Forces and potentials from energy bounds for ¹Σg⁺, ³Σu⁺ and ¹Σu⁺ in He₂H³⁺ (line, R = 2.5 bohr)

Two electrons move in the continuum around fixed nuclei: He(1), H and He(2) lie on a line in that order, with spacing R, where R = 2.5. In atomic units Ĥ = h₁ + h₂ + 1/r₁₂, with h = −∇²/2 − 2/r_He(1) − 1/r_H − 2/r_He(2). Energies omit the nuclear repulsion, 2·2/2.5 + 4/5 = 2.4. The point group is D∞h, of whose rotations about the z axis only multiples of 45° are used to sort the states. In each of the sectors ¹Σg⁺ (totally symmetric), ³Σu⁺ (transforming like z) and ¹Σu⁺, the levels are E₀ ≤ E₁ ≤ …, with each multiplet counted once. What does an enclosure of E₀ prove about the exact state?

Bounds are rounded outwards (lower ones and ρ down, upper ones up), and the factor 2λ + 2c − s is rounded up. Relative widths come from the printed numbers.

Certified lower bounds on the levels of h include −2.8173 (1σg), −2.8069 (1σu), −1.9756 (2σg) and −1.2305 (2σu). Their sums bound the levels of Ĥ, as the repulsion is positive. Bazley's projection, 1/r₁₂ ≥ (Q r₁₂ Q)⁻¹ with Q spanned by the pairs of 37 orbitals, restores part of it:

sector | some low configurations without repulsion | Bazley's E₀ ≥ | Bazley's E₁ ≥
¹Σg⁺ | (1σg)² −5.6346, (1σu)² −5.6138, 1σg 2σg −4.7929 | −5.4169 | −4.6593
³Σu⁺ | 1σg 1σu −5.6242, 1σu 2σg −4.7825, 1σg 2σu −4.0478 | −5.4167 | −4.4062
¹Σu⁺ | 1σg 1σu −5.6242, 1σu 2σg −4.7825, 1σg 2σu −4.0478 | −4.6604 | −4.3353

A normalized ψ of K correlated Gaussians has λ = ⟨Ĥ⟩ and r = (Ĥ − λ)ψ. Even with half its kinetic energy, h is certified to stay above −6. So with T the electrons' kinetic energy and any s > 0, Ĥ + c ≥ (T + s)/2 for c = 12 + s/2. Given ρ ≤ E₁ and μ ≥ ⟨r|(Ĥ + c)⁻¹|r⟩, the weighted Temple inequality bounds λ − E₀ by ε = μ(ρ + c)/(ρ − λ). Where Bazley's bound on E₀ is closer, ε is the distance to that. The part χ of ψ orthogonal to the exact state lies above ρ and has ⟨χ|Ĥ − E₀|χ⟩ ≤ ε, so ‖χ‖² ≤ b = ε/(ρ − λ) and ⟨χ|T|χ⟩ ≤ τ = 2ε + (2λ + 2c − s)b. By hydrogen's inequality ⟨χ|1/r|χ⟩ ≤ ‖χ‖‖∇χ‖, its 1/r₁₂ is at most √(bτ), and its Σ1/r over both electrons twice that. For an operator A ≥ 0, √⟨A⟩ obeys the triangle inequality, so the exact mean lies between the two values (√⟨ψ|A|ψ⟩ ± √⟨χ|A|χ⟩)², once the larger is divided by 1 − b. Each step is rounded outwards, with μ covering the rounding of λ, and each ± has one more unit in its last digit for the rounding of the root before it.

¹Σg⁺ has ρ = −4.66, s = 2 and c = 13. Some smaller bases give:

K | λ | μ | ε | b | τ | √(T in ψ) ± √τ | exact T
16 | −5.4150 | 0.00112 | 0.0019 | 0.00252 | 0.0370 | 1.986 ± 0.194 | [3.2, 4.8]
32 | −5.41541 | 0.000120 | 0.00133 | 0.00177 | 0.0260 | 1.986 ± 0.163 | [3.3, 4.7]
64 | −5.4154599 | 8.70×10⁻⁶ | 0.0000961 | 0.000128 | 0.00188 | 1.9861 ± 0.0435 | [3.77, 4.12]

At K = 128 (18 s), λ = −5.41546287 and μ = 5.94×10⁻⁷. Rounding up, ε = 0.00000656, b = 0.00000656/0.75546287 = 8.69×10⁻⁶, τ = 2·0.00000656 + 13.17·8.69×10⁻⁶ = 0.000128 and √(bτ) = 3.34×10⁻⁵.

A | mean in ψ | its root ± √(bound in χ) | exact mean | relative width
T | 3.94460 | 1.9861 ± 0.0115 | [3.899, 3.991] | 2.3%
1/r₁₂ | 0.206714 | 0.45466 ± 0.00579 | [0.201, 0.213] | 5.8%
Σ1/r_He(1) | 2.183921 | 1.47781 ± 0.00819 | [2.159, 2.209] | 2.3%
Σ1/r_H | 0.831090 | 0.91164 ± 0.00819 | [0.816, 0.847] | 3.7%

³Σu⁺ has ρ = −4.407, s = 2 and c = 13. Some smaller bases give:

K | λ | μ | ε | b | τ | √(T in ψ) ± √τ | exact T
16 | −5.41491 | 0.00107 | 0.00179 | 0.00178 | 0.0271 | 1.987 ± 0.166 | [3.3, 4.7]
32 | −5.415297 | 8.79×10⁻⁵ | 0.000750 | 0.000744 | 0.0113 | 1.987 ± 0.108 | [3.53, 4.40]
64 | −5.4153283 | 7.05×10⁻⁶ | 0.0000601 | 5.97×10⁻⁵ | 0.000907 | 1.9866 ± 0.0303 | [3.82, 4.07]

At K = 128 (22 s), λ = −5.41533065 and μ = 4.23×10⁻⁷. Rounding up, ε = 0.00000361, b = 0.00000361/1.00833065 = 3.59×10⁻⁶, τ = 2·0.00000361 + 13.17·3.59×10⁻⁶ = 5.46×10⁻⁵ and √(bτ) = 1.41×10⁻⁵.

A | mean in ψ | its root ± √(bound in χ) | exact mean | relative width
T | 3.946648 | 1.98662 ± 0.00740 | [3.917, 3.977] | 1.5%
1/r₁₂ | 0.206540 | 0.45447 ± 0.00377 | [0.2031, 0.2100] | 3.3%
Σ1/r_He(1) | 2.184469 | 1.47799 ± 0.00533 | [2.168, 2.201] | 1.5%
Σ1/r_H | 0.830643 | 0.91140 ± 0.00533 | [0.820, 0.841] | 2.5%

¹Σu⁺ has ρ = −4.336, s = 2 and c = 13. Some smaller bases give:

K | λ | μ | ε | b | τ | √(T in ψ) ± √τ | exact T
64 | −4.60525 | 0.000156 | 0.00502 | 0.0187 | 0.287 | 1.645 ± 0.537 | [1.2, 4.9]
128 | −4.605312 | 1.16×10⁻⁵ | 0.000374 | 0.00139 | 0.0214 | 1.645 ± 0.148 | [2.24, 3.22]

At K = 256 (76 s), λ = −4.6053158 and μ = 1.65×10⁻⁶. Rounding up, ε = 0.0000531, b = 0.0000531/0.2693158 = 0.000198, τ = 2·0.0000531 + 14.79·0.000198 = 0.00304 and √(bτ) = 0.000776.

A | mean in ψ | its root ± √(bound in χ) | exact mean | relative width
T | 2.70496 | 1.6447 ± 0.0553 | [2.52, 2.90] | 14%
1/r₁₂ | 0.74953 | 0.8658 ± 0.0280 | [0.701, 0.800] | 13%
Σ1/r_He(1) | 1.73743 | 1.3181 ± 0.0395 | [1.63, 1.85] | 13%
Σ1/r_H | 1.11009 | 1.0536 ± 0.0395 | [1.02, 1.20] | 16%

The total energy E is E₀ ∈ [λ − ε, λ] plus the centres' own 2.4. The virial theorem gives the force on a uniform stretch, −R dE/dR = E + ⟨T⟩:

state | E | E + ⟨T⟩ | dE/dR | the frame tends to
¹Σg⁺ | [−3.0155, −3.0154] | [0.8835, 0.9756] | [−0.391, −0.353] | expand
³Σu⁺ | [−3.0154, −3.0153] | [0.9016, 0.9617] | [−0.385, −0.360] | expand
¹Σu⁺ | [−2.2054, −2.2053] | [0.3146, 0.6947] | [−0.28, −0.12] | expand

The exact means are ordered (with overlapping ones in braces) as follows.
T: ¹Σu⁺ < {¹Σg⁺, ³Σu⁺}
1/r₁₂: {¹Σg⁺, ³Σu⁺} < ¹Σu⁺
Σ1/r_He(1): ¹Σu⁺ < {¹Σg⁺, ³Σu⁺}
Σ1/r_H: {¹Σg⁺, ³Σu⁺} < ¹Σu⁺